Entropy of a five-state model with exclusions on the square lattice

Each site of the infinite square lattice is in one of the states a, b, c, d, e. Nearest neighbours must form one of the pairs ab, ac, ad, ae, bc, in either order. All allowed configurations have weight 1. Bound κ = lim Z^(1/N), where Z sums these weights on a rectangle of N sites with free boundaries. The entropy per site is ln κ.

Bounds are rounded outwards (lower ones down, upper ones up), and the gaps between them come from the printed numbers.

Let λₙ and μₙ be the growth factors of Z per row on an open strip and on a cylinder, with rows of n sites. Building Z column by column instead uses a matrix S that is symmetric, because the weights are mirror symmetric. Rayleigh's principle for S, with half of a strip as trial vector, gives κ^(n−m) ≥ λₙ/λₘ for odd m < n, and tr Sⁿ gives κⁿ ≤ μₙ for even n (Calkin–Wilf).

Each growth factor is the top eigenvalue of a transfer matrix T. Rows equivalent under spatial symmetry, exchanging d with e or exchanging b with c form one class, as do those joined by a slash, which continue alike. Entry (i, j) sums the weights of all rows of class j that can follow one of class i. Rows that are forbidden, or that nothing can follow, are left out.

Strip of 1, on a, b, d: T = [0 2 2; 1 1 0; 1 0 0] has the characteristic factor x³ − x² − 4x + 2, so λ₁ ≈ 2.3429.
Strip of 2, on ab, ad, bc: T = [2 2 1; 2 2 0; 2 0 1] has the characteristic factor x³ − 5x² + 2x + 4, so λ₂ ≈ 4.3234. Closing it changes nothing, so μ₂ = λ₂.
Strip of 3, on aba, abc, ada, bab, bac, bad, bcb, dad/dae: T = [0 0 0 2 2 8 1 4; 0 1 0 1 1 2 1 0; 0 0 0 2 2 8 0 4; 2 2 2 0 0 0 1 0; 2 2 2 0 0 0 0 0; 2 1 2 0 0 0 0 0; 1 2 0 1 0 0 1 0; 2 0 2 0 0 0 0 0] maps (50, 16, 48, 29, 27, 25, 15, 23) to (419, 137, 404, 243, 228, 212, 126, 196), so 243/29 ≤ λ₃ ≤ 137/16. Numerically, λ₃ ≈ 8.4392.
Cylinder of 3, on abc alone: μ₃ = 2.
Strip of 4, on abab, abac, abad, abca, abcb, adab, adad/adae, babc, bacb, bcad, bcbc: T = [2 2 4 0 1 4 4 1 1 2 1; 2 2 4 0 1 4 4 1 1 2 0; 2 2 4 0 1 4 4 0 0 0 0; 0 0 0 0 0 0 0 2 2 4 1; 1 1 2 0 1 0 0 2 1 2 1; 2 2 4 0 0 4 4 1 1 2 0; 2 2 4 0 0 4 4 0 0 0 0; 1 1 0 1 2 2 0 1 0 0 1; 1 1 0 1 1 2 0 0 1 0 0; 1 1 0 1 1 2 0 0 0 0 0; 2 0 0 1 2 0 0 2 0 0 1] maps (54, 53, 50, 8, 19, 52, 49, 17, 15, 14, 12) to (909, 897, 837, 132, 315, 878, 818, 286, 253, 238, 200), so 132/8 ≤ λ₄ ≤ 238/14. Numerically, λ₄ ≈ 16.805.
Cylinder of 4, on abab, abac, abad, abcb, adad/adae, bcbc: T = [2 2 8 2 4 1; 2 2 8 2 4 0; 2 2 8 1 4 0; 1 1 2 3 0 1; 2 2 8 0 4 0; 2 0 0 4 0 1] maps (52, 51, 50, 16, 49, 11) to (845, 834, 818, 262, 802, 179), so 845/52 ≤ μ₄ ≤ 262/16. Numerically, μ₄ ≈ 16.347.

Each eigenvalue lies between a Rayleigh quotient and the largest ratio (Tv)ᵢ/vᵢ of a positive vector (Collatz–Wielandt), and what follows uses those enclosures unrounded, or the exact values. The table takes the best m, and gives the least gap so far in ln κ over the entropy, Δ ≈ 0.698 per site. The time at n = 5 includes finding μ₅.
n | m | κ ≥ | κ ≤ | gap/Δ | time
2 | 1 | 1.8453 | 2.0793 | 17% | <0.01 s
3 | 1 | 1.8978 | – | 13% | <0.01 s
4 | 3 | 1.9912 | 2.0108 | 1.4% | 0.02 s
5 | 3 | 1.9975 | – | 0.95% | 0.05 s
6 | 5 | 2.0075 | 2.0091 | 0.11% | 0.4 s
7 | 5 | 2.00805 | – | 0.075% | 0.4 s
8 | 7 | 2.00886 | 2.00899 | 0.0093% | 13 s

Parity matters here: μ₃^(1/3) = 1.260 is below κ. The trial vector may also weight the states a, b, c, d, e along each side of the strip: (30, 1, 1, 1, 1) lifts √(λ₃/λ₁) from 1.8978 to 2.0011, and (30, 1, 1, 1, 1) lifts √(λ₅/λ₃) from 1.99757 to 2.00861.

Altogether 0.697567 ≤ ln κ ≤ 0.697633. With activities exp(∓0.02) for state a, μ₈ gives κ ≤ 1.98921 and κ ≤ 2.02898. By convexity, with κ ≥ 2.00886, its share ρ of the sites obeys 0.4914 ≤ ρ ≤ 0.4983.